Choosing N-representability conditions beyond P, Q and G: two N–H σ bonds and one lone pair of silylamine with its N–H4 bond stretched to 1.55 Å

Silylamine (H₅NSi, SMILES N[SiH3]), with its N–H4 bond stretched from 1.01 to 1.55 Å. Bond lengths in Å: N–H3 1.01. We keep 6 electrons in 5 localized RHF/6-31G* orbitals, and freeze the other 20. Filled in the mean field: 1 = σ(N–H3), 2 = σ(N–H4), 3 = sp(N). Empty: 4 = σ*(N–H4), 5 = σ*(N–H3).

H = Σ h_pq E_pq + ½ Σ (pq|rs)(E_pq E_rs − δ_qr E_ps), where E_pq = a_p†a_q + b_p†b_q, and a and b annihilate up and down electrons. Our bounds are for this finite model, defined by these rounded integrals, with h_pq = h_qp, (pq|rs) = (qp|rs) = (rs|pq) and all others zero. Repulsion integrals under 8 were replaced by their mean field. All energies are in millihartree.
h11 = −3423, h22 = −2752, h33 = −3014, h44 = −2399, h55 = −2313, h12 = −96, h13 = −146, h14 = −47, h15 = −452, h23 = −92, h24 = −580, h25 = −14, h34 = −48, h35 = −47, h45 = 4
(11|11) = 765, (11|22) = 426, (11|33) = 525, (11|44) = 427, (11|55) = 682, (22|22) = 538, (22|33) = 450, (22|44) = 540, (22|55) = 397, (33|33) = 668, (33|44) = 454, (33|55) = 493, (44|44) = 585, (44|55) = 401, (55|55) = 672
(12|12) = 25, (13|13) = 40, (14|14) = 24, (15|15) = 168, (23|23) = 27, (24|24) = 176, (25|25) = 15, (34|34) = 25, (35|35) = 26, (45|45) = 18
(11|13) = 16, (11|15) = 53, (11|24) = 146, (11|25) = 23, (11|35) = 25, (22|12) = 28, (22|14) = 23, (22|15) = 88, (22|23) = 21, (22|24) = 30, (22|34) = 18, (33|13) = 36, (33|15) = 130, (33|23) = 16, (33|24) = 153, (33|25) = −8, (33|34) = 12, (33|35) = 9, (33|45) = −18, (44|12) = 23, (44|14) = 21, (44|15) = 101, (44|23) = 18, (44|34) = 17, (55|13) = 11, (55|15) = 9, (55|24) = 135, (55|25) = 20, (55|35) = 20
(12|14) = 23, (12|15) = 15, (12|25) = 12, (12|45) = 16, (13|15) = 11, (13|35) = 25, (14|15) = 8, (14|25) = 14, (14|34) = 8, (14|45) = 17, (15|24) = 58, (15|25) = −11, (23|34) = 24, (25|45) = 15

How cheaply can we bound the energy E of the lowest singlet to within 0.07? The variational 2-RDM (two-electron reduced density matrix) lower bound, or bootstrap, is a semidefinite program. Its unknowns are the one- and two-body moments (expectation values), and it minimizes ⟨H⟩ under conditions that the true state meets. The moments that it finds, the minimizer, need not be those of any state. They can be taken real, and averaged over spin rotations. We start with the sum rules ⟨N⟩ = 6, ⟨E_pq N⟩ = 6⟨E_pq⟩ and ⟨S²⟩ = 0, and with ⟨O†O⟩ ≥ 0 for every O that removes two electrons (the P condition), adds two (Q) or moves one (G). At each step we try further conditions, going on to larger ones, up to a limit, if none gains much. We shortlist them by their results, and from that list keep the cheapest that meets the target, or else the cheapest that gains at least half as much as the best.

For orbital 1, say, α1 = a1†a1, β1 = b1†b1, α1′ = 1 − α1, n1 = E11, m1 = 2 − n1, S1 is its spin, and z1, s1 and d1 project on zero, single and double occupation. A configuration lists the number of electrons in each orbital. The upper bound comes from a trial state, here the lowest singlet eigenvector, at −11045.491. Its main configurations, with their weights rounded down, are 22200 94.5%, 20220 4.2%, 02202 0.68%, 11211 0.25%, 22020 0.04%, 00222 0.03%. Numbers are computed in floating point unless they are called proved. Proved bounds are rounded outwards. Unproved energies and gains can be off by 1 in their last digit, as we round them so that they add up. Working uses the printed numbers, an expectation value given without working uses the unrounded moments, and a 0 may be a small number rounded.

Step 1. P, Q and G give −11047.582, which leaves a gap of 2.091. We show a few of the moments, rounded, in units of 10⁻⁴. We mostly pick ones that differ a lot from the trial state's, or that a test below depends on.
moment | meaning | trial state | minimizer
d5 | σ*(N–H3) doubly occupied | 77 | 89
m1n4 | holes in σ(N–H3) times electrons in σ*(N–H4) | 50 | 112
m1n5 | holes in σ(N–H3) times electrons in σ*(N–H3) | 322 | 360
n4n5 | electrons in σ*(N–H4) times electrons in σ*(N–H3) | 44 | 124
S2·S5 | spin correlation of σ(N–H4) and σ*(N–H3) | 6 | 12
E31² | a pair from σ(N–H3) to sp(N) | 29 | 56
E41E52 | electrons from σ(N–H3) to σ*(N–H4) and from σ(N–H4) to σ*(N–H3) | −63 | −247
Against the trial state, the minimizer changes the terms of H that move no electrons by +2.59. Among the others, it saves most on moving two electrons from σ(N–H3) and σ(N–H4) to σ*(N–H4) and σ*(N–H3) (−1.80), then a pair from σ(N–H3) to σ*(N–H3) (−1.15), then a pair from σ(N–H4) to σ*(N–H4) (−0.67).

Erdahl's T1 condition is ⟨O†O + OO†⟩ ≥ 0 for any sum O of products of three annihilators. The three-body terms cancel. T2 is like T1, but for products of a creator followed by two annihilators. The negative eigenvalues of the whole T1 matrix, over spin orbitals, add up to −249 in those units, with most weight on products of the orbitals 125 (17%), 145 (16%), 245 (14%) and 124 (10%). Those of T2 add up to −1639, led by 4†15 (6%), 2†15 (5%), 5†25 (5%) and 5†15 (5%).

To find the numbered tests, we scan thousands of simple inequalities at the minimizer, and pick a few that it breaks, favouring short ones with a large estimated gain.

(1) This tests the amplitude for moving a pair from σ(N–H3) to sp(N) with the T1 operators u = a1b1a5, v = a1a2b4 and w = a3b3a5, writing (u,v) for ⟨u†v + vu†⟩.
(u,u) = ⟨α1β1α5 + α1′β1′α5′⟩ = ⟨½ n5 + z1 − ½ m1n5⟩ = ½(197) + 83 − ½(360) = 1.5
(v,v) = ⟨α1α2β4 + α1′α2′β4′⟩ = ⟨½ n4 + ¼ m1m2 − ¼ m1n4 − ¼ m2n4 + ⅓ S1·S2 − ⅓ S1·S4 − ⅓ S2·S4⟩ = ½(949) + ¼(97) − ¼(112) − ¼(1814) + ⅓(−15) − ⅓(10) − ⅓(−13) = 13.25
(w,w) = ⟨α3β3α5 + α3′β3′α5′⟩ = ⟨½ n5 + z3 − ½ m3n5⟩ = ½(197) + 15 − ½(37) = 95
(u,v) = ⟨−a5†b1†b4a2⟩ = ⟨−⅙ E12E54 − ⅓ E52E14⟩ = −⅙(−14) − ⅓(−16) ≈ 7.7
(u,w) = ⟨a3†b3†b1a1⟩ = ⟨½ E31²⟩ = ½(56) = 28
(v,w) = 0
For O = 3u − v − w, (O,O) = 9(1.5) + 13.25 + 95 − 6(7.7) − 6(28) + 2(0) ≈ −92, which is impossible. The trial state gives 43.

(2) The spin of σ(N–H4) can couple to σ*(N–H3) only while that holds one electron, and S2·S5 is −¾ in a singlet and ¼ in a triplet. So S2·S5 ≤ ¼ s5.
⟨¼ s5 − S2·S5⟩ = ¼(19) − 12 = −7.25, which is impossible. The trial state gives 0.7.

(3) The spin of σ*(N–H3) can't pair fully with σ(N–H3) and σ*(N–H4) at once. They have spin j ≤ 1, and its product with a spin ½ is at least −(j + 1)/2. So S5·(S1 + S4) ≥ −s5.
⟨s5 + S1·S5 + S4·S5⟩ = 19 + (−13) + (−15) = −9, which is impossible. The trial state gives 0.7.

Braces limit O to some orbitals. Three sets in braces give the orbitals for each of O's three factors. Doublet or quartet limits O to that spin. We can ask that a few orbitals have a positive reduced density matrix, with only the electron numbers and spins that the other orbitals can complete. Its higher moments are new unknowns, shared with any other condition on those orbitals. A triangle inequality says that the probabilities of an occupation pattern on three spin orbitals and of its opposite have a nonnegative sum.
A condition's cost is its number of Lagrange multipliers: one for an equation or inequality, and r(r + 1)/2 for each spin block with r rows, which makes 1000 for P, Q and G. Its least eigenvalue is that of its matrix at the current minimizer, in the moments' units, with a row for each distinct product of operators. Its gain is the rise in the bound when we add it and solve again. A density matrix has a row for each allowed state. Higher moments are chosen to make the least eigenvalue as large as possible, even where kept conditions share them.
To search for good orbitals for a type of condition, we estimate the gains of many choices, solve with up to three of the most promising, and list the best. Other candidates may just take the orbitals of a numbered test. In all we solve with 17 conditions, and list 11.
condition | cost | least eigenvalue | gain
(2) alone | 1 | – | 0.098
(1) with any coefficients | 6 | −8.7 | 0.230
density matrix of {2,5} | 15 | −4.1 | 0.104
T1 on {1,3,5} | 37 | −6.4 | 0.213
T2 on {2,5} | 39 | −7.7 | 0.058
quartet T2 on {1,2,5} | 45 | −7.5 | 0.182
density matrix of {1,4,5} | 91 | −1.1 | 0.550
T1 on {1,5}{1,2,5}{1,4,5} | 115 | −17 | 0.445
density matrices of all pairs | 150 | −4.1 | 0.131
T1 on {1,3}{4,5}{1,2,3} | 157 | −12 | 0.483
all triangle inequalities | 240 | −1.1 | 0.012
We keep the density matrix of {1,4,5}, and the gap falls to 1.541.

Step 2.
moment | meaning | trial state | minimizer
m3 | holes in sp(N) | 20 | 39
m1n4 | holes in σ(N–H3) times electrons in σ*(N–H4) | 50 | 90
n4n5 | electrons in σ*(N–H4) times electrons in σ*(N–H3) | 44 | 99
E21E54 | electrons from σ(N–H3) to σ(N–H4) and from σ*(N–H4) to σ*(N–H3) | −260 | −324
E41E52 | electrons from σ(N–H3) to σ*(N–H4) and from σ(N–H4) to σ*(N–H3) | −63 | −194

The negative eigenvalues of T1 add up to −182, led by 145 (18%), 245 (15%), 125 (13%) and 124 (9%). Those of T2 add up to −1152, led by 5†45 (5%), 4†24 (5%), 4†15 (5%) and 2†15 (5%).

(4) This tests the amplitude for moving two electrons from σ(N–H3) and σ*(N–H4) to σ(N–H4) and σ*(N–H3) with the T1 operators u = a1a4b5, v = a1b4a5 and w = a2a5b5.
(u,u) = ⟨α1α4β5 + α1′α4′β5′⟩ = ⟨½ m1 − ¼ m1n4 − ¼ m1n5 + ¼ n4n5 + ⅓ S1·S4 − ⅓ S1·S5 − ⅓ S4·S5⟩ = ½(191) − ¼(90) − ¼(357) + ¼(99) + ⅓(4) − ⅓(−11) − ⅓(−9) = 16.5
(v,v) = ⟨α1β4α5 + α1′β4′α5′⟩ = ⟨½ m1 − ¼ m1n4 − ¼ m1n5 + ¼ n4n5 − ⅓ S1·S4 + ⅓ S1·S5 − ⅓ S4·S5⟩ = ½(191) − ¼(90) − ¼(357) + ¼(99) − ⅓(4) + ⅓(−11) − ⅓(−9) = 6.5
(w,w) = ⟨α2α5β5 + α2′α5′β5′⟩ = ⟨½ m2 + d5 − ½ m2n5⟩ = ½(917) + 88 − ½(80) = 506.5
(u,v) = ⟨−a4†b5†b4a5⟩ = ⟨⅔ S4·S5⟩ = ⅔(−9) = −6
(u,w) = ⟨a2†a5†a4a1⟩ = ⟨⅙ E21E54 − ⅙ E51E24⟩ = ⅙(−324) − ⅙(266) ≈ −98
(v,w) = ⟨−a2†b5†b4a1⟩ = ⟨−⅓ E21E54 − ⅙ E51E24⟩ = −⅓(−324) − ⅙(266) ≈ 64
For O = 3u − 3v + w, (O,O) = 9(16.5) + 9(6.5) + 506.5 − 18(−6) + 6(−98) − 6(64) = −150.5, which is impossible. The trial state gives 118. Mixing in 150.5/268.5 ≈ 56% of the trial state would repair it, so alone it can close at most that much of the gap.

We solve with 14 conditions, and list 7.
condition | cost | least eigenvalue | gain
(4) alone | 1 | – | 0.129
(4) with any coefficients | 6 | −8.2 | 0.133
T1 on {1,3,5} | 37 | −4.3 | 0.115
T2 on {1,2} | 39 | 3.6 | 0.000
T1 on {1,5}{2,4}{2,4} | 39 | −13 | 0.275
quartet T2 on {1,2,5} | 45 | −3.3 | 0.017
T1 on {1,3}{4,5}{1,2,3} | 157 | −7.5 | 0.229
The last addition has cut the gain of quartet T2 on {1,2,5} from 0.182 to 0.017. We keep T1 on {1,5}{2,4}{2,4}, and the gap falls to 1.266.

Step 3.
moment | meaning | trial state | minimizer
m3 | holes in sp(N) | 20 | 42
m1n5 | holes in σ(N–H3) times electrons in σ*(N–H3) | 322 | 347
n4n5 | electrons in σ*(N–H4) times electrons in σ*(N–H3) | 44 | 88
E31² | a pair from σ(N–H3) to sp(N) | 29 | 48
E41E52 | electrons from σ(N–H3) to σ*(N–H4) and from σ(N–H4) to σ*(N–H3) | −63 | −123

The negative eigenvalues of T1 add up to −139, led by 145 (16%), 125 (11%), 245 (10%) and 155 (9%). Those of T2 add up to −978, led by 2†15 (5%), 2†24 (4%), 4†15 (4%) and 5†15 (4%).

(5) This tests the amplitude for moving a pair from σ(N–H3) to sp(N) with the T1 operators u = a1b1a5, v = a1a2b4, w = b2a4a5 and x = a3b3a5.
(u,u) = ⟨α1β1α5 + α1′β1′α5′⟩ = ⟨½ n5 + z1 − ½ m1n5⟩ = 5
(v,v) = ⟨α1α2β4 + α1′α2′β4′⟩ = ⟨½ n4 + ¼ m1m2 − ¼ m1n4 − ¼ m2n4 + ⅓ S1·S2 − ⅓ S1·S4 − ⅓ S2·S4⟩ = 15
(w,w) = ⟨β2α4α5 + β2′α4′α5′⟩ = ⟨½ m2 − ¼ m2n4 − ¼ m2n5 + ¼ n4n5 − ⅓ S2·S4 − ⅓ S2·S5 + ⅓ S4·S5⟩ = 10
(x,x) = ⟨α3β3α5 + α3′β3′α5′⟩ = ⟨½ n5 + z3 − ½ m3n5⟩ = 90
(u,v) = ⟨−a5†b1†b4a2⟩ = ⟨−⅙ E12E54 − ⅓ E52E14⟩ = 6
(u,w) = ⟨−a4†b2†b1a1⟩ = ⟨−½ E21E41⟩ = 3
(u,x) = ⟨a3†b3†b1a1⟩ = ⟨½ E31²⟩ = 24
(v,w) = 0
(v,x) = 0
(w,x) = ⟨−a4†b2†b3a3⟩ = ⟨−½ E23E43⟩ = 4
For O = 4u − v − w − x, (O,O) = 16(5) + 15 + 10 + 90 − 8(6) − 8(3) − 8(24) + 2(0) + 2(0) + 2(4) = −61, which is impossible. The trial state gives 40. So alone it can close at most 61/101 ≈ 60% of the gap.

We solve with 26 conditions, and list 12.
condition | cost | least eigenvalue | gain
(5) alone | 1 | – | 0.033
(5) with any coefficients | 10 | −3.7 | 0.049
T1 on {1,3,5} | 37 | −4.6 | 0.077
T2 on {1,3} | 39 | −0.05 | 0.000
T1 on {1,2}{4,5}{4,5} | 39 | −3.5 | 0.037
quartet T2 on {1,2,4} | 45 | −2.1 | 0.032
T1 on {1,3}{4,5}{1,2,3} | 157 | −5.3 | 0.085
T1 on {1,2,3,5} | 220 | −5.7 | 0.169
all triangle inequalities | 240 | 1.6 | 0.000
density matrices of {1,2,3}, {1,2,5} and {1,3,5} | 273 | −0.73 | 0.318
quartet T2 on {1,2,4,5} | 300 | −13 | 0.590
T2 on {1,2,4,5}†{5}{1,2,4} | 378 | −10 | 0.249
We keep the density matrices of {1,2,3}, {1,2,5} and {1,3,5}, and the gap falls to 0.948.

Step 4.
moment | meaning | trial state | minimizer
m3 | holes in sp(N) | 20 | 35
m2n4 | holes in σ(N–H4) times electrons in σ*(N–H4) | 1768 | 1803
n4n5 | electrons in σ*(N–H4) times electrons in σ*(N–H3) | 44 | 77
E41E52 | electrons from σ(N–H3) to σ*(N–H4) and from σ(N–H4) to σ*(N–H3) | −63 | −112
E52E14 | electrons from σ(N–H4) to σ*(N–H3) and from σ*(N–H4) to σ(N–H3) | −1 | −13
Against the trial state, the minimizer changes the terms of H that move no electrons by +1.97. Among the others, it saves most on moving two electrons from σ(N–H3) and σ(N–H4) to σ*(N–H4) and σ*(N–H3) (−0.61), then a pair from σ(N–H4) to σ*(N–H4) (−0.44), then a pair from σ(N–H3) to σ*(N–H3) (−0.42).

The negative eigenvalues of T1 add up to −107, led by 125 (17%), 145 (14%), 245 (13%) and 244 (10%). Those of T2 add up to −677, led by 4†15 (6%), 1†24 (6%), 2†24 (6%) and 2†15 (5%).

(6) This tests the amplitude for moving a pair from σ(N–H4) to sp(N) with the T1 operators u = a2b2a4, v = a1a2b5, w = a2a4b4 and x = a3b3a4.
(u,u) = ⟨α2β2α4 + α2′β2′α4′⟩ = ⟨½ n4 + z2 − ½ m2n4⟩ = 11
(v,v) = ⟨α1α2β5 + α1′α2′β5′⟩ = ⟨½ n5 + ¼ m1m2 − ¼ m1n5 − ¼ m2n5 + ⅓ S1·S2 − ⅓ S1·S5 − ⅓ S2·S5⟩ = 7
(w,w) = ⟨α2α4β4 + α2′α4′β4′⟩ = ⟨½ m2 + d4 − ½ m2n4⟩ = 11
(x,x) = ⟨α3β3α4 + α3′β3′α4′⟩ = ⟨½ n4 + z3 − ½ m3n4⟩ = 457
(u,v) = ⟨a1†b5†b2a4⟩ = ⟨⅙ E12E54 + ⅓ E52E14⟩ = −7
(u,w) = ⟨b4†b2α2′ − b4†b2α4⟩ = ⟨−½ E42n4 + ½ E42m2⟩ = −6
(u,x) = ⟨a3†b3†b2a2⟩ = ⟨½ E32²⟩ = 58
(v,w) = ⟨−a4†b4†b5a1⟩ = ⟨−½ E41E45⟩ = −1
(v,x) = 0
(w,x) = ⟨−a2†b4†b3a3⟩ = ⟨−½ E23E43⟩ = 4
For O = 8u + 6v + 4w − x, (O,O) = 64(11) + 36(7) + 16(11) + 457 + 96(−7) + 64(−6) − 16(58) + 48(−1) − 12(0) − 8(4) = −475, which is impossible. The trial state gives 241. So alone it can close at most 475/716 ≈ 66% of the gap.

We solve with 12 conditions, and list 6.
condition | cost | least eigenvalue | gain
(6) alone | 1 | – | 0.030
T2 on {1,2} | 39 | 4.7 | 0.000
T1 on {1,2,4,5} | 220 | −9.1 | 0.267
quartet T2 on {1,2,4,5} | 300 | −12 | 0.456
T1 on {4,5}{1,2,3}{2,3,4} | 370 | −8.1 | 0.108
T1 on {1,4,5}{1,4,5}{2,3,4,5} | 379 | −9.1 | 0.249
We keep T1 on {1,2,4,5}, and the gap falls to 0.681.

Step 5.
moment | meaning | trial state | minimizer
m3 | holes in sp(N) | 20 | 37
m3n4 | holes in sp(N) times electrons in σ*(N–H4) | 29 | 53
m3n5 | holes in sp(N) times electrons in σ*(N–H3) | 10 | 34
E43² | a pair from sp(N) to σ*(N–H4) | −416 | −520
E51E42 | electrons from σ(N–H3) to σ*(N–H3) and from σ(N–H4) to σ*(N–H4) | −834 | −878

The negative eigenvalues of T1 add up to −54, led by 244 (16%), 245 (15%), 224 (8%) and 125 (8%). Those of T2 add up to −419, led by 2†24 (6%), 1†24 (6%), 3†24 (5%) and 4†24 (5%).

We solve with 10 conditions, and list 4.
condition | cost | least eigenvalue | gain
T1 on {2,3,4} | 37 | −2.5 | 0.027
T2 on {1,2} | 39 | 4.8 | 0.000
quartet T2 on {1,2,4,5} | 300 | −4.1 | 0.220
T1 on {2,5}{3,4}{1,2,3,4,5} | 336 | −4.4 | 0.105
We keep quartet T2 on {1,2,4,5}, and the gap falls to 0.461.

Step 6.
moment | meaning | trial state | minimizer
m3 | holes in sp(N) | 20 | 32
m3n4 | holes in sp(N) times electrons in σ*(N–H4) | 29 | 47
m3n5 | holes in sp(N) times electrons in σ*(N–H3) | 10 | 25
E42 | an electron from σ(N–H4) to σ*(N–H4) | −191 | −188
E51E42 | electrons from σ(N–H3) to σ*(N–H3) and from σ(N–H4) to σ*(N–H4) | −834 | −875

The negative eigenvalues of T1 add up to −37, led by 244 (18%), 245 (16%), 344 (11%) and 135 (10%). Those of T2 add up to −289, led by 2†24 (7%), 1†24 (5%), 4†24 (5%) and 3†24 (5%).

T2′ extends T2 by letting each of its two squares add its own single annihilators, on any of the same orbitals, to O.
We solve with 20 conditions, and list 10.
condition | cost | least eigenvalue | gain
T1 on {2,3,4} | 37 | −0.79 | 0.002
T2 on {1,2} | 39 | 4.4 | 0.000
quartet T2 on {1,2,3} | 45 | 2.0 | 0.000
density matrices of all pairs | 150 | 0.26 | 0.000
density matrices of {1,2,4}, {1,3,4} and {2,3,4} | 273 | −0.17 | 0.080
T1 on {2,5}{3,4}{1,2,3,4,5} | 336 | −2.7 | 0.031
T1 on {1,4,5}{1,4,5}{2,3,4,5} | 379 | −3.5 | 0.014
T2′ on {1,2,4} | 606 | −0.17 | 0.000
T2 on {1,2,4}†{1,5}{2,3,4} | 837 | −1.8 | 0.047
all of T1 | 875 | −5.8 | 0.252
We keep all of T1, and the gap falls to 0.209.

Step 7. The unit is now 10⁻⁵.
moment | meaning | trial state | minimizer
m3 | holes in sp(N) | 197 | 241
m1m3 | holes in σ(N–H3) times holes in sp(N) | 12 | 54
m3n4 | holes in sp(N) times electrons in σ*(N–H4) | 285 | 361
E51² | a pair from σ(N–H3) to σ*(N–H3) | −16962 | −17015
E51E42 | electrons from σ(N–H3) to σ*(N–H3) and from σ(N–H4) to σ*(N–H4) | −8339 | −8690
Against the trial state, the minimizer changes the terms of H that move no electrons by +0.560. Among the others, it saves most on moving two electrons from σ(N–H3) and σ(N–H4) to σ*(N–H4) and σ*(N–H3) (−0.369).

The negative eigenvalues of T2 add up to −810, led by 2†24 (11%), 4†24 (10%), 5†15 (5%) and 1†35 (5%).

We solve with 11 conditions, and list 5.
condition | cost | least eigenvalue | gain
density matrices of {1,2,4} and {1,3,4} | 182 | −0.84 | 0.017
density matrices of {1,2,4}, {1,3,4} and {2,3,4} | 273 | −0.84 | 0.018
quartet T2 on {1,2,3,4} | 300 | −3.5 | 0.006
T2 on {1,2,3} | 423 | 10 | 0.000
T2′ on {1,2,3}†{2,4,5}{2,4,5} | 748 | −23 | 0.084
We keep T2′ on {1,2,3}†{2,4,5}{2,4,5}, and the gap falls to 0.125.

Step 8.
moment | meaning | trial state | minimizer
m3 | holes in sp(N) | 197 | 219
m1m3 | holes in σ(N–H3) times holes in sp(N) | 12 | 43
m3n5 | holes in sp(N) times electrons in σ*(N–H3) | 102 | 141
E51² | a pair from σ(N–H3) to σ*(N–H3) | −16962 | −16999
E51E42 | electrons from σ(N–H3) to σ*(N–H3) and from σ(N–H4) to σ*(N–H4) | −8339 | −8554

The whole T1 matrix has hardly any negative part. The negative eigenvalues of T2 add up to −625, led by 2†24 (8%), 4†24 (8%), 1†35 (6%) and 3†24 (5%).

We solve with 8 conditions, and list 5.
condition | cost | least eigenvalue | gain
T1 on {1,2,3,4} | 220 | 3.3 | 0.000
density matrices of {1,2,4}, {1,3,4} and {2,3,4} | 273 | −0.31 | 0.004
density matrices of {1,2,4}, {1,3,4}, {2,3,4} and {2,3,5} | 364 | −0.31 | 0.004
density matrix of {1,2,4,5} | 475 | −1.6 | 0.087
quartet T2 | 1275 | −13 | 0.040
We keep the density matrix of {1,2,4,5}, and the gap falls to 0.038.

These eight additions cost 3021, and meet the target. Leaving out each addition in turn would lose 0.000, 0.000, 0.007, 0.000, 0.000, 0.037, 0.021 and 0.087. So T2′ on {1,2,3}†{2,4,5}{2,4,5}, the costliest that the target can spare, could now be dropped, which would save 748 and leave a gap of 0.059. For comparison, P, Q and G would leave 0.386 with all of T1 at a cost of 875, or 0.015 with all of T2′ at a cost of 10455.

For the conditions that we kept, the Lagrange multipliers write H as a constant plus terms with nonnegative expectation values (a sum-of-squares certificate, too long to print). Rounding them and the trial state, checking in exact arithmetic and rounding the result outwards proves −11045.530 ≤ E ≤ −11045.490.
Evaluating the certificate in the trial state shows where the remaining gap is, rounded so as to add up: 0.005 in P, 0.005 in Q, 0.007 in G, 0.004 in the density matrices of {1,2,3}, {1,2,5} and {1,3,5}, 0.007 in all of T1, 0.005 in T2′ on {1,2,3}†{2,4,5}{2,4,5} and 0.005 in the density matrix of {1,2,4,5}. The other conditions have under 0.001 each.